Three-index conditions on a few orbitals: cyclic CH₄BN, (8e, 8o)

The model geometry is Cs, with these bond lengths in Å: C–N 1.46; B–C 1.57; B–N 1.35; C–H1, C–H2 1.10; N–H3 1.01; B–H4 1.19. Angles: H1–C–N 117°, H3–N–C 135°, H4–B–C 156°. Dihedrals: H1–C–N–B 111°, B–C–N–H3 180°, H4–B–C–N 180°. H is the Coulomb Hamiltonian of 8 electrons in the 8 natural orbitals of a ¹A′ CASSCF/def2-SVP solution, with 7 inner orbitals (7 a′) kept full. This finite model is defined by its integrals in double precision, and its lower bounds say nothing about the continuum.

Orbitals (Cs labels; main atomic weights):
1 (a′): σ(C–H); H1/H2 1s 42%, C 2p 26%, C 2s 25%
2 (a″): σ(C–H); C 2p 48%, H1/H2 1s 29%
3 (a′): σ(N–H3); N 2p 41%, H3 1s 35%
4 (a″): mixed; N 2p 62%, H1/H2 1s 18%
5 (a″): mixed; B 2p 40%, N 2p 18%, non-valence 21%
6 (a′): σ*(C–H); H1/H2 1s 44%, C 2s 24%
7 (a′): σ*(N–H3); H3 1s 49%, N 2p 18%
8 (a″): σ*(C–H); H1/H2 1s 39%, C 2p 32%, non-valence 14%

The determinant Φ with occupations |22220000⟩ lies at −119.2031 hartree. E is H's lowest singlet eigenvalue, in millihartree (mEh) from there, and −E will be called the correlation energy. On which orbitals must T1 and T2′ be imposed to mend the DQG lower bound?

Energy bounds are rounded outwards (lower ones down, upper ones up). The gaps and percentages that follow come from the printed numbers.

⟨H⟩ is linear in the one- and two-electron density matrices (the moments), so its minimum under conditions that every state obeys is a lower bound, here certified in interval arithmetic. The minimizing moments are called the optimum. With annihilators a, occupations n = a†a and their total N, ⟨B†B⟩ ≥ 0 for any linear combination B of monomials aa (D), a†a† (Q) or a†a (G). For aaa (T1) or a†aa (T2), the three-electron terms cancel in ⟨B†B + BB†⟩ ≥ 0. T2′ is ⟨B†B + CC†⟩ ≥ 0, where C is of type a†aa and B adds single annihilators to it. The moments are spin-invariant, and obey the sum rules ⟨X(N − 8)⟩ = ⟨XS_z⟩ = 0 for X = 1 or a†a.

Full CI (900 ¹A′ functions) gives a state Ψ with the leading weights |22220000⟩ 0.959, |22202000⟩ 0.0065, |22020020⟩ 0.0041, |11220101⟩ 0.0036, |22111010⟩ 0.0029, |02220200⟩ 0.0022 and occupations 1.983, 1.981, 1.981, 1.972, 0.027, 0.020, 0.019, 0.017. Ψ proves E ≤ −76.8966 and is numerically exact, so a lower bound's gap to that is its own slack. DQG gives E ≥ −79.73 in 0.3 s, a gap of 2.8334 mEh, or 3.7% of the correlation energy.

Restricted to k orbitals, T1 and T2′ are matrices with one row for each operator, or k(2k² − k + 1) spin-adapted rows. The DQG optimum, with (uncertified) occupations 1.982, 1.981, 1.980, 1.970, 0.030, 0.020, 0.019, 0.018, violates them by over 10⁻⁵ on 0 of the 28 pairs, 10 of the 56 triples and 43 of the 70 quadruples of orbitals. An eigenvalue is the least value of a condition's mean square over B with coefficients of norm 1. Each line below adds the conditions on one of the most violated sets to DQG, or on all sets of a size at once, as separate matrices.
orbitals | rows | lowest eigenvalue | E ≥ | DQG gap closed
{3,6,7} | 48 | −0.00043 | −79.73 | 0%
{2,4,5} | 48 | −0.00039 | −79.72 | 0.4%
{1,2,4} | 48 | −0.00024 | −79.72 | 0.4%
{2,4,5,8} | 116 | −0.0033 | −79.46 | 9.5%
{2,4,6,7} | 116 | −0.0011 | −79.72 | 0.4%
{3,4,5,7} | 116 | −0.0011 | −79.72 | 0.4%
{5,6,7,8} | 116 | −0.00099 | −79.72 | 0.4%
all pairs | 392 | – | −79.73 | 0%
all triples | 2688 | – | −79.71 | 0.7%
all quadruples | 8120 | – | −79.43 | 11%

Now grow the best of those quadruples, 2 [σ(C–H)], 4, 5 [mixed] and 8 [σ*(C–H)], by adding each time the orbital that exposes the lowest eigenvalue. The DQG optimum violates T1 on the set. Take B₁ = a₈↑a₅↑a₄↑ and B₂ = a₈↑a₅↑a₂↑ (braces are anticommutators).
rounded mean of | Ψ | DQG
{B₁†, B₁} = n₄↑n₅↑n₈↑ + (1−n₄↑)(1−n₅↑)(1−n₈↑) = 1 − n₄↑ − n₅↑ − n₈↑ + n₄↑n₅↑ + n₄↑n₈↑ + n₅↑n₈↑ | 0.0016 | 0.0017
{B₂†, B₂} = n₂↑n₅↑n₈↑ + (1−n₂↑)(1−n₅↑)(1−n₈↑) | 0.0021 | 0.0011
{B₁†, B₂} = [n₅↑n₈↑ − (1−n₅↑)(1−n₈↑)]a†₄↑a₂↑ = −(1 − n₅↑ − n₈↑)a†₄↑a₂↑ | 0.0014 | 0.0019
In the last column the cross term's size exceeds the Cauchy–Schwarz limit √(0.0017×0.0011) = 0.0014. For B = B₁ − B₂, ⟨B†B + BB†⟩ = 0.0017 + 0.0011 − 2×0.0019 = −0.0010, against 0.0009 in Ψ.
The DQG optimum violates T2′ on the set. Take B₁ = a†₂↓a₈↑a₄↑, B₂ = a†₂↓a₅↑a₄↑ and B₃ = a†₂↓a₅↑a₂↑.
rounded mean of | Ψ | DQG
{B₁†, B₁} = (1−n₂↓)n₄↑n₈↑ + n₂↓(1−n₄↑)(1−n₈↑) = n₂↓ − n₂↓n₄↑ − n₂↓n₈↑ + n₄↑n₈↑ | 0.01247 | 0.01448
{B₂†, B₂} = (1−n₂↓)n₄↑n₅↑ + n₂↓(1−n₄↑)(1−n₅↑) | 0.00341 | 0.00355
{B₃†, B₃} = n₂↑(1−n₂↓)n₅↑ + (1−n₂↑)n₂↓(1−n₅↑) | 0.00563 | 0.00290
{B₁†, B₂} = [(1−n₂↓)n₄↑ − n₂↓(1−n₄↑)]a†₈↑a₅↑ = −(n₂↓ − n₄↑)a†₈↑a₅↑ | 0.00267 | 0.00195
{B₁†, B₃} = [(1−n₂↓) + n₂↓]a†₄↑a†₈↑a₅↑a₂↑ = a†₄↑a†₈↑a₅↑a₂↑ | −0.00317 | −0.00387
{B₂†, B₃} = [(1−n₂↓)n₅↑ − n₂↓(1−n₅↑)]a†₄↑a₂↑ = −(n₂↓ − n₅↑)a†₄↑a₂↑ | 0.00226 | 0.00263
For B = B₁ − 2B₂ + 2B₃, the last column gives ⟨B†B + BB†⟩ = 0.01448 + 4×0.00355 + 4×0.00290 − 4×0.00195 − 4×0.00387 − 8×0.00263 = −0.00404, against 0.00719 in Ψ. With 116 rows on {2,4,5,8} (0.4 s), E ≥ −79.46: 9.5% of the DQG gap is closed.

Adding orbital 1, 3, 6 or 7 would expose an eigenvalue of −0.00089, −0.0011, −0.0012 or −0.00051, so 6 [σ*(C–H)] is next. The previous optimum violates T2′ on the enlarged set. Take B₁ = a†₆↑a₅↑a₂↑, B₂ = a†₆↑a₈↑a₄↑ and B₃ = a†₆↑a₅↑a₄↑.
rounded mean of | Ψ | optimum
{B₁†, B₁} = n₂↑n₅↑(1−n₆↑) + (1−n₂↑)(1−n₅↑)n₆↑ = n₆↑ + n₂↑n₅↑ − n₂↑n₆↑ − n₅↑n₆↑ | 0.01267 | 0.01170
{B₂†, B₂} = n₄↑(1−n₆↑)n₈↑ + (1−n₄↑)n₆↑(1−n₈↑) | 0.00722 | 0.00757
{B₃†, B₃} = n₄↑n₅↑(1−n₆↑) + (1−n₄↑)(1−n₅↑)n₆↑ | 0.00443 | 0.00306
{B₁†, B₂} = [(1−n₆↑) + n₆↑]a†₂↑a†₅↑a₈↑a₄↑ = a†₂↑a†₅↑a₈↑a₄↑ | −0.00317 | −0.00369
{B₁†, B₃} = [n₅↑(1−n₆↑) − (1−n₅↑)n₆↑]a†₂↑a₄↑ = (n₅↑ − n₆↑)a†₂↑a₄↑ | 0.00480 | 0.00471
{B₂†, B₃} = [n₄↑(1−n₆↑) − (1−n₄↑)n₆↑]a†₈↑a₅↑ = (n₄↑ − n₆↑)a†₈↑a₅↑ | 0.00174 | 0.00171
For B = B₁ + B₂ − 2B₃, the last column gives ⟨B†B + BB†⟩ = 0.01170 + 0.00757 + 4×0.00306 − 2×0.00369 − 4×0.00471 − 4×0.00171 = −0.00155, against 0.00511 in Ψ. With 230 rows on {2,4,5,6,8} (0.8 s), E ≥ −79.42: 11% of the DQG gap is closed.

Adding orbital 1, 3 or 7 would expose an eigenvalue of −0.0016, −0.0022 or −0.0012, so 3 [σ(N–H3)] is next. The previous optimum violates T1 on the enlarged set. Take B₁ = a₈↑a₄↑a₃↓, B₂ = a₈↓a₃↑a₂↑, B₃ = a₅↑a₄↑a₃↓ and B₄ = a₈↑a₃↓a₂↑, with {B₁†, B₂} = {B₂†, B₃} = 0.
rounded mean of | Ψ | optimum
{B₁†, B₁} = n₃↓n₄↑n₈↑ + (1−n₃↓)(1−n₄↑)(1−n₈↑) = 1 − n₃↓ − n₄↑ − n₈↑ + n₃↓n₄↑ + n₃↓n₈↑ + n₄↑n₈↑ | 0.00762 | 0.00636
{B₂†, B₂} = n₂↑n₃↑n₈↓ + (1−n₂↑)(1−n₃↑)(1−n₈↓) | 0.00477 | 0.00299
{B₃†, B₃} = n₃↓n₄↑n₅↑ + (1−n₃↓)(1−n₄↑)(1−n₅↑) | 0.00343 | 0.00294
{B₄†, B₄} = n₂↑n₃↓n₈↑ + (1−n₂↑)(1−n₃↓)(1−n₈↑) | 0.00393 | 0.00174
{B₁†, B₃} = [n₃↓n₄↑ − (1−n₃↓)(1−n₄↑)]a†₈↑a₅↑ = −(1 − n₃↓ − n₄↑)a†₈↑a₅↑ | 0.00215 | 0.00127
{B₁†, B₄} = −[n₃↓n₈↑ − (1−n₃↓)(1−n₈↑)]a†₄↑a₂↑ = (1 − n₃↓ − n₈↑)a†₄↑a₂↑ | 0.00265 | 0.00239
{B₂†, B₄} = [n₂↑ + (1−n₂↑)]a†₃↑a†₈↓a₈↑a₃↓ = a†₃↑a†₈↓a₈↑a₃↓ | 0.00012 | 0.00108
{B₃†, B₄} = −[n₃↓ + (1−n₃↓)]a†₄↑a†₅↑a₈↑a₂↑ = −a†₄↑a†₅↑a₈↑a₂↑ | 0.00220 | 0.00209
For B = B₁ + B₂ + 2B₃ − 3B₄, the last column gives ⟨B†B + BB†⟩ = 0.00636 + 0.00299 + 4×0.00294 + 9×0.00174 + 4×0.00127 − 6×0.00239 − 6×0.00108 − 12×0.00209 = −0.00405, against 0.02706 in Ψ.
The previous optimum violates T2′ on the enlarged set. Take B₁ = n₃↑a₈↑, B₂ = n₃↓a₈↑, B₃ = a†₃↓a₄↓a₃↑ and B₄ = a†₃↓a₈↓a₃↑.
rounded mean of | Ψ | optimum
{B₁†, B₁} = n₃↑n₈↑ + n₃↑(1−n₈↑) = n₃↑ | 0.99045 | 0.98997
{B₂†, B₂} = n₃↓n₈↑ + n₃↓(1−n₈↑) | 0.99045 | 0.98997
{B₃†, B₃} = n₃↑(1−n₃↓)n₄↓ + (1−n₃↑)n₃↓(1−n₄↓) | 0.00447 | 0.00324
{B₄†, B₄} = n₃↑(1−n₃↓)n₈↓ + (1−n₃↑)n₃↓(1−n₈↓) | 0.00311 | 0.00112
{B₁†, B₂} = n₃↑n₃↓n₈↑ + n₃↑n₃↓(1−n₈↑) = n₃↑n₃↓ | 0.98722 | 0.98777
{B₁†, B₃} = −a†₃↓a₄↓a₃↑a†₃↑a†₈↑a₃↑ = a†₃↓a†₈↑a₄↓a₃↑ | 0.00000 | 0.00053
{B₁†, B₄} = −a†₃↓a₈↓a₃↑a†₃↑a†₈↑a₃↑ = a†₃↓a†₈↑a₈↓a₃↑ | 0.00012 | 0.00108
{B₂†, B₃} = −a†₃↓a†₈↑a₃↓a†₃↓a₄↓a₃↑ = −a†₃↓a†₈↑a₄↓a₃↑ | 0.00000 | −0.00053
{B₂†, B₄} = −a†₃↓a†₈↑a₃↓a†₃↓a₈↓a₃↑ = −a†₃↓a†₈↑a₈↓a₃↑ | −0.00012 | −0.00108
{B₃†, B₄} = [n₃↑(1−n₃↓) − (1−n₃↑)n₃↓]a†₄↓a₈↓ = (n₃↑ − n₃↓)a†₄↓a₈↓ | 0.00000 | −0.00053
For B = B₁ − B₂ − B₃ − 2B₄, the last column gives ⟨B†B + BB†⟩ = 0.98997 + 0.98997 + 0.00324 + 4×0.00112 − 2×0.98777 − 2×0.00053 − 4×0.00108 − 2×0.00053 − 4×0.00108 − 4×0.00053 = −0.00076, against 0.02241 in Ψ. With 402 rows on {2,3,4,5,6,8} (1.4 s), E ≥ −79.31: 15% of the DQG gap is closed.

Adding orbital 1 or 7 would expose an eigenvalue of −0.0022 or −0.0033, so 7 [σ*(N–H3)] is next. The previous optimum violates T1 on the enlarged set. Take B₁ = a₆↑a₃↓a₃↑, B₂ = a₅↓a₄↑a₃↑ and B₃ = a₇↑a₃↓a₃↑.
rounded mean of | Ψ | optimum
{B₁†, B₁} = n₃↑n₃↓n₆↑ + (1−n₃↑)(1−n₃↓)(1−n₆↑) = 1 − n₃↑ − n₃↓ − n₆↑ + n₃↑n₃↓ + n₃↑n₆↑ + n₃↓n₆↑ | 0.01261 | 0.00898
{B₂†, B₂} = n₃↑n₄↑n₅↓ + (1−n₃↑)(1−n₄↑)(1−n₅↓) | 0.00380 | 0.00338
{B₃†, B₃} = n₃↑n₃↓n₇↑ + (1−n₃↑)(1−n₃↓)(1−n₇↑) | 0.00294 | 0.00221
{B₁†, B₂} = [n₃↑ + (1−n₃↑)]a†₃↓a†₆↑a₅↓a₄↑ = a†₃↓a†₆↑a₅↓a₄↑ | −0.00021 | −0.00032
{B₁†, B₃} = [n₃↑n₃↓ − (1−n₃↑)(1−n₃↓)]a†₆↑a₇↑ = −(1 − n₃↑ − n₃↓)a†₆↑a₇↑ | −0.00565 | −0.00419
{B₂†, B₃} = [n₃↑ + (1−n₃↑)]a†₄↑a†₅↓a₇↑a₃↓ = a†₄↑a†₅↓a₇↑a₃↓ | −0.00034 | −0.00126
For B = B₁ + B₂ + 2B₃, the last column gives ⟨B†B + BB†⟩ = 0.00898 + 0.00338 + 4×0.00221 − 2×0.00032 − 4×0.00419 − 4×0.00126 = −0.00124, against 0.00379 in Ψ.
The previous optimum violates T2′ on the enlarged set. Take B₁ = a†₅↓a₆↑a₃↑, B₂ = a†₃↓a₄↑a₃↑ and B₃ = a†₅↓a₇↑a₃↑.
rounded mean of | Ψ | optimum
{B₁†, B₁} = n₃↑(1−n₅↓)n₆↑ + (1−n₃↑)n₅↓(1−n₆↑) = n₅↓ − n₃↑n₅↓ + n₃↑n₆↑ − n₅↓n₆↑ | 0.0085 | 0.0059
{B₂†, B₂} = n₃↑(1−n₃↓)n₄↑ + (1−n₃↑)n₃↓(1−n₄↑) | 0.0020 | 0.0013
{B₃†, B₃} = n₃↑(1−n₅↓)n₇↑ + (1−n₃↑)n₅↓(1−n₇↑) | 0.0023 | 0.0010
{B₁†, B₂} = [n₃↑ + (1−n₃↑)]a†₃↓a†₆↑a₅↓a₄↑ = a†₃↓a†₆↑a₅↓a₄↑ | −0.0002 | −0.0003
{B₁†, B₃} = [n₃↑(1−n₅↓) − (1−n₃↑)n₅↓]a†₆↑a₇↑ = (n₃↑ − n₅↓)a†₆↑a₇↑ | −0.0037 | −0.0025
{B₂†, B₃} = [n₃↑ + (1−n₃↑)]a†₄↑a†₅↓a₇↑a₃↓ = a†₄↑a†₅↓a₇↑a₃↓ | −0.0003 | −0.0013
For B = B₁ + B₂ + 2B₃, the last column gives ⟨B†B + BB†⟩ = 0.0059 + 0.0013 + 4×0.0010 − 2×0.0003 − 4×0.0025 − 4×0.0013 = −0.0046, against 0.0033 in Ψ. With 644 rows on {2,3,4,5,6,7,8} (3.1 s), E ≥ −78.500: 43% of the DQG gap is closed.

Orbital 1 [σ(C–H)] comes last. With 968 rows on {1,2,3,4,5,6,7,8} (8.9 s), E ≥ −76.9885: 97% of the DQG gap is closed, and 0.0919 mEh (0.12% of the correlation energy) is left.